A renormalized lower bound for the spin-½ XXZ chain with a field along z

Each site n ∈ ℤ has a spin Sₙ of length ½ (ħ = 1), and

H = Σₙ [SˣₙSˣₙ₊₁ + SʸₙSʸₙ₊₁ + 0.25 SᶻₙSᶻₙ₊₁ − 0.5 Sᶻₙ].

Bound the ground-state energy per site, e, by consistent marginals that a matrix-product tensor compresses.

Bounds are rounded outwards (lower ones down, upper ones up). Gaps come from the printed numbers.

Turning every second spin by π about z makes the summand −SˣₙSˣₙ₊₁ − SʸₙSʸₙ₊₁ + 0.25 SᶻₙSᶻₙ₊₁ − 0.5 Sᶻₙ, and all below is in that frame. Take the matrix-product state with A(↑) = [[8, 3], [−3, 4]] and A(↓) = [[−6, 4], [−4, 0]]. On the entries 11, 12, 22 of a symmetric M, its transfer map M → ΣAMAᵀ is [[100, 0, 25], [0, 7, 12], [25, −24, 16]], with leading eigenvalue 106.68. Contracting with the left and right fixed points [[0.789, −0.025], [−0.025, 0.211]] and [[0.789, 0.025], [0.025, 0.211]] (shown rounded) gives ⟨SˣₙSˣₙ₊₁⟩ = 0.1672, ⟨SʸₙSʸₙ₊₁⟩ = 0.1176, ⟨SᶻₙSᶻₙ₊₁⟩ = −0.0601 and ⟨Sᶻₙ⟩ = 0.1362, so e ≤ −0.3679. Bond dimension χ = 48 gives e ≤ −0.37539. The best product state found has −0.30000, which puts the correlation energy at about 0.07539. Gaps to −0.37539, in brackets below, are fractions of that.

Minimizing the energy over density matrices of a window whose left and right marginals agree gives e ≥ −0.563 on 2 sites (249%), −0.438 on 3 (83%), −0.399 on 4 (31%), −0.399 on 5 (31%), −0.388 on 6 (17%), −0.3845 on 7 (12%) and −0.3842 on 8 (12%), the last in 11 s.

Beyond six sites, keep only ω = (1⊗W⊗1)ρ(1⊗W⊗1)ᵀ, of side 4χ², where W sends the inner spins to the product of their matrices: ↑↑ → [[55, 36], [−36, 7]], ↑↓ → [[−60, 32], [2, −12]], ↓↑ → [[−60, −2], [−32, −12]], ↓↓ → [[20, −24], [24, −16]], and so on. If R and L multiply in one more spin's matrix on the right and on the left, the next length's ω′ ⪰ 0 has tr_right ω′ = (1⊗R)ω(1⊗R)ᵀ and tr_left ω′ = (L⊗1)ω(L⊗1)ᵀ. The state is also averaged over the rotation by π about z, which the six-site ρ must respect. The true state meets all these conditions whatever the tensor, so each entry below is a lower bound on e. A column ends when it stalls, closes the gap or reaches a preset length.

sites | side of ρ | the tensor above | a χ = 3 tensor with energy −0.3730 | a χ = 4 tensor with energy −0.3744
8 | 256 | −0.3842 (12%), 0.08 s | −0.3842 (12%), 0.3 s | −0.3842 (12%), 2 s
12 | 4096 | −0.3803 (6.5%), 0.1 s | −0.3789 (4.7%), 1 s | −0.3787 (4.4%), 11 s
16 | 65536 | −0.3799 (6.0%), 0.2 s | −0.3780 (3.5%), 2 s | −0.3776 (2.9%), 22 s
24 | 2²⁴ | −0.3798 (5.8%), 0.5 s | −0.3772 (2.4%), 3 s | −0.3766 (1.6%), 41 s
32 | 2³² | −0.3798 (5.8%), 0.9 s | −0.3771 (2.3%), 5 s | not run

Compression leaves a gap of 0.00121 at best in this table, 7.3 times smaller than the 0.00881 of eight full sites. A random χ = 2 tensor gives −0.3829 (10%) on 12 sites. Altogether −0.3766 ≤ e ≤ −0.37539. The lower bound comes from the table's entry for 24 sites and χ = 4, and the upper from the state with χ = 48, by separate certificates that are not printed.

uncertified mean, in the turned frame | optimum on 24 sites, χ = 4 | a trial state of large χ
SˣₙSˣₙ₊₁ | 0.1474 | 0.1471
SʸₙSʸₙ₊₁ | 0.1472 | 0.1467
SᶻₙSᶻₙ₊₁ | −0.0807 | −0.0804
Sᶻₙ | 0.1235 | 0.1230